Second-order bounds on the number of promoted electrons in triplet AsH

AsH has a bond of 1.54 Å, with z pointing from As to H. Ĥ is the Coulomb Hamiltonian of 6 electrons (28 more are frozen) in 10 orbitals: 7σ² 8σ² 4π² of Hartree–Fock (ROHF) in cc-pVTZ, and the 6 virtual combinations with the largest summed exchange integrals with them. Its rounded integrals define a finite-basis problem, not the continuum one. Energies are in Eh, with totals counted from E(ROHF) = −2234.801 Eh. The spin-averaged Fock levels are 7σ −0.750 (80% on As), 8σ −0.439 (66% on As), 4π −0.154 (100% on As), 9σ 0.610 (55% on As), 2δ 0.871, 5π 0.887 and 10σ 1.182. Percentages are uncertified weights of orbitals on atoms and, below, of vectors in excitations i → a of the ROHF determinant (only the largest are listed).

ψ is the lowest of 1746 ³A₂ states (in C₂v), and A is the number of promoted electrons, the total occupation of the orbitals that ROHF leaves empty. Operators are projected on these states. Enclose ⟨A⟩ in ψ with a width quadratic in the error of the trial states φ: configuration interaction truncated by excitation rank. A sharp floor under the second level may be used. Bounds are rounded outwards. Widths are taken from the printed bounds; other table entries, intermediate steps and diagnostics use unrounded values.

As exceptions, shares of the width and ratios quoted in the text come from the printed numbers. The bound s on the sine of φ's angle to ψ is rounded up.

The one-electron matrix of A has the rounded eigenvalues 0 (×4), 1 (×6). Filling the unrounded ones from either end with 4 up spins and 2 down spins gives A₋ = 0 ≤ A ≤ A₊ = 6. The second ³A₂ level (89% 8σ → 9σ), rounded down, is β = 0.561. A verified Cholesky factorization of Ĥ − β plus a rank-one term proves that only ψ lies below it (this step needs the whole matrix, and is not timed below). Let E and a be the means in φ, r = (Ĥ − E)φ, σ = ‖r‖ and f = (A − a)φ. By Temple and Eckart, the sine of φ's angle to ψ is at most s = σ/√(σ² + (β − E)²).

For x ⊥ φ, subtracting [Ĥ, |x⟩⟨φ| − |φ⟩⟨x|] from A leaves ⟨A⟩ unchanged since ψ is an eigenstate (the hypervirial theorem). In φ, the mean becomes a′ = a − 2⟨r, x⟩ and the spread ρ = ‖f − Kx‖, where K is Ĥ − E projected off φ. Splitting ψ along and across φ then puts ⟨A⟩ between a′ ∓ 2sρ + s²(A∓ − a′ ∓ 2σ‖x‖), and solving Kx ≈ f removes the term linear in s.

CISDT has E = −0.0604 and σ = 0.04061, so s = 0.04061/√(0.04061² + 0.6214²) ≈ 0.0653. It has a = 0.0535, ‖f‖ = 0.2977 and ⟨r, f⟩ = 0. On f, K has mean 1.9144 and root mean square 1.9886, so the best multiple is x = (1.9144/1.9886²) f = 0.484 f, with ρ = 0.2977×√(1 − (1.9144/1.9886)²) ≈ 0.0806. With x minimizing ρ among m vectors f, Kf, …:
m | ms | ρ | ‖x‖ | a′ | 2sρ | lower | upper
0 | – | 0.298 | 0 | 0.0535 | 0.0388 | 0.01 | 0.12
1 | 6 | 0.0806 | 0.144 | 0.0535 | 0.0105 | 0.042 | 0.090
2 | 11 | 0.0375 | 0.163 | 0.0545 | 0.00489 | 0.049 | 0.085
4 | 18 | 0.0107 | 0.174 | 0.0543 | 0.00139 | 0.052 | 0.082
8 | 26 | 0.00122 | 0.177 | 0.0543 | 0.000159 | 0.053 | 0.080
16 | 39 | 4.23×10⁻⁶ | 0.177 | 0.0543 | 5.51×10⁻⁷ | 0.054 | 0.080

At m = 4 the bounds are 0.0543 − 0.00139 − 0.00425×(0.054 + 0.014) and 0.0543 + 0.00139 + 0.00425×(5.946 + 0.014). The two terms in ρ are then 9.3% of the width, against 71% at m = 0. The last x is 27% 8σ² → 9σ², 11% 7σ → 2δ and 7.0% 8σ 4π → 9σ 5π, and its largest contributions to a′ − a are 0.00014 (7σ 8σ² → 9σ² 2δ), 7.6×10⁻⁵ (7σ² 8σ² → 9σ² 5π²) and 5.4×10⁻⁵ (7σ² 8σ² → 9σ² 2δ²).

Diagonalization gives 0.054749, from which these errors are counted. Each row uses the first m within 15% of its best width, and the last column divides its width by 0.0547, the distance from ROHF's 0 to the uncertified true 0.0547 (A₋ or A₊ marks a bound no better than that):
φ | dimension | σ | s | error of a | of the last a′ | width at m = 0 | m used | lower | upper | relative width
ROHF | 1 | 0.333 | 0.511 | −0.055 | −0.055 | 1.6 | 0 | A₋ | 1.6 | 29
CIS | 21 | 0.306 | 0.471 | −0.045 | −0.046 | 1.5 | 0 | A₋ | 1.5 | 27
CISD | 162 | 0.0685 | 0.110 | −0.0037 | −0.0014 | 0.19 | 4 | 0.050 | 0.128 | 1.4
CISDT | 654 | 0.0406 | 0.0653 | −0.0012 | −0.00043 | 0.11 | 4 | 0.052 | 0.082 | 0.55
CISDTQ | 1350 | 0.00405 | 0.00651 | −1.4×10⁻⁵ | −3.1×10⁻⁶ | 0.0083 | 8 | 0.05473 | 0.05502 | 0.0053
CISDTQ5 | 1698 | 0.00122 | 0.00196 | −1.1×10⁻⁶ | −2.4×10⁻⁷ | 0.0025 | 16 | 0.054748 | 0.054772 | 0.00044

For ROHF and CIS the commutator gains less than 15%. From CIS to CISDTQ5, s falls 240-fold, the plain width 600-fold and the corrected one 62000-fold. The largest changes of occupation from ROHF are 7σ −0.022, 8σ −0.029, 9σ +0.021, 2δ +0.016 and 5π +0.013 (uncertified).

Changing As–H from 1.54 Å, with new orbitals, CISDTQ5 gives:
As–H | ROHF | range | s | m | ρ | a′ | lower | upper
1.30 Å | 0 | [0, 6] | 0.0012 | 16 | 2.4×10⁻⁶ | 0.0444508 | 0.0444507 | 0.0444584
1.80 Å | 0 | [0, 6] | 0.0034 | 16 | 1.2×10⁻⁵ | 0.070803 | 0.070802 | 0.070872
2.10 Å | 0 | [0, 6] | 0.0058 | 16 | 5.4×10⁻⁵ | 0.09685 | 0.09684 | 0.09705
2.50 Å | 0 | [0, 6] | 0.0100 | 16 | 0.00027 | 0.14292 | 0.14290 | 0.14351

So ⟨A⟩ rises at each step from 1.30 Å to 2.50 Å.